Delsarte–Yudin and Cohn–Woo three-point bounds for 15 axes on ℝP⁶ with the Yukawa repulsion exp(−2.5r)/r

N = 15 undirected axes in ℝ⁷ act as classical particles. Two at an angle θ have the distance r = sin θ. The energy E sums exp(−2.5r)/r over all 105 pairs, and E₀ is its minimum.

Bounds are rounded outwards (lower ones down, upper ones up). The percentages that pairs and triples leave or close come from the printed bounds.

Write exp(−2.5r)/r as f(t), with t = cos²θ. The zonal polynomials of ℝP⁶ are P₁ = (7t − 1)/6, P₂ = (33t² − 18t + 1)/16, P₃ = (143t³ − 143t² + 33t − 1)/32, P₄ = (4199t⁴ − 6188t³ + 2730t² − 364t + 7)/384, … By the addition theorem, each structure factor S_k = 1 + (2/15) Σ_pairs P_k(t) is a sum of squares. For h = Σ c_k P_k,
E = 112.5 c₀ − 7.5 h(1) + Σ_pairs (f − h) + 7.5 Σ_(k≥1) c_k S_k,
so E₀ ≥ 112.5 c₀ − 7.5 h(1) if h ≤ f and c₁, c₂, … ≥ 0.

Where should h touch f? The uniform moments are ⟨t^j⟩ = 1/7, 1/21, … If S₁ to S_m vanished, a particle's 14 partners would have Σ t^j = 15⟨t^j⟩ − 1 = 8/7, −2/7, … up to j = m. Rule m, the Gauss or Radau quadrature for these sums, puts w partners at each root t of a polynomial. As f's derivatives are nonnegative, its Hermite interpolant there is an h ≤ f. Each has c_k ≥ 0, and proves E₀ ≥ 7.5 Σ w f. The last column is the rule's own 1 + Σ w P_(m+1)(t), which no real configuration can make negative. All entries are calculated from the unrounded t and w.
m | polynomial | t (w) | f(t) | lower bound | S_(m+1)
1 | 49t − 4 | 0.082 (14) | 0.09506 | 9.9816 | 0.78
At m = 2, the rule has a root outside (0, 1). Rule 1 has S₃ = 1.4, S₄ = 0.72, S₅ = 1.2, S₆ = 0.93, S₇ = 1.0, and nothing negative up to k = 12, so by duality those degrees add nothing.

The tangent at t = 0.08 is, to 6 decimals,
h = 0.094777 + 0.175025(t − 0.08)
= 0.080775 + 0.175025t
= 0.105779 + 0.150021 P₁.
Here f − h = (t − 0.08)² f⁽²⁾(ξ)/2 ≥ 0, h(1) = 0.2558 and E₀ ≥ 9.981.

Rule 1 needs equiangular axes with Σ_z (x·z)(z·y) = (15/7) x·y. Among the 13 triangles on a pair, positive minus negative products of cosines would number (1/7)/√t = 0.5, so 6.75 would be positive, which isn't an integer. About one particle, each of its partners would see others at azimuthal cosines 0.222 (×6.75), −0.4 (×6.25), so (from the unrounded values) their structure factors on S⁵ would start 0, 0, 1.08, 0.69, 1.3, 1.42.

For three distinct particles x, y, z let u = x·y, v = x·z, p = y·z − uv and q = (1 − u²)(1 − v²). The zonal polynomials of the azimuths about x become Q₀ = 1, Q₁ = p, Q₂ = (6p² − q)/5, Q₃ = (8p³ − 3pq)/5, Q₄ = (80p⁴ − 48p²q + 3q²)/35, Q₅ = (24p⁵ − 20p³q + 3pq²)/7, … Averaged over triples, for i, j of the parity of k, M_k[i, j] = 13⟨u^i v^j Q_k⟩ + ⟨u^(i+j) (1 − u²)^k⟩ is positive semidefinite, by the same addition theorem, and the Gram determinant requires q ≥ p². A semidefinite program adds this up to total degree D, and interval arithmetic verifies its bound (D = 20 lost precision and is left out).
D | moments | nearest shells t (w) with w > 0.06, uncertified | lower bound | seconds
8 | 14 | 0.08 (14) | no gain | 0.2
12 | 33 | 0.08 (14) | no gain | 0.3
16 | 63 | 0.08 (14) | no gain | 1.0

The best of 1000 numerical descents has, numerically, 8 kinds of site, with t from 0.015 to 0.148. Its verified energy gives 9.9816 ≤ E₀ ≤ 10.0114. Random positions average 12.696, so the correlation energy (the amount that the upper bound saves) is 2.685. Pairs alone leave 1.1% of the correlation energy. Triples close 0% of that at D = 8, 0% at D = 12 and 0% at D = 16, leaving 1.1%.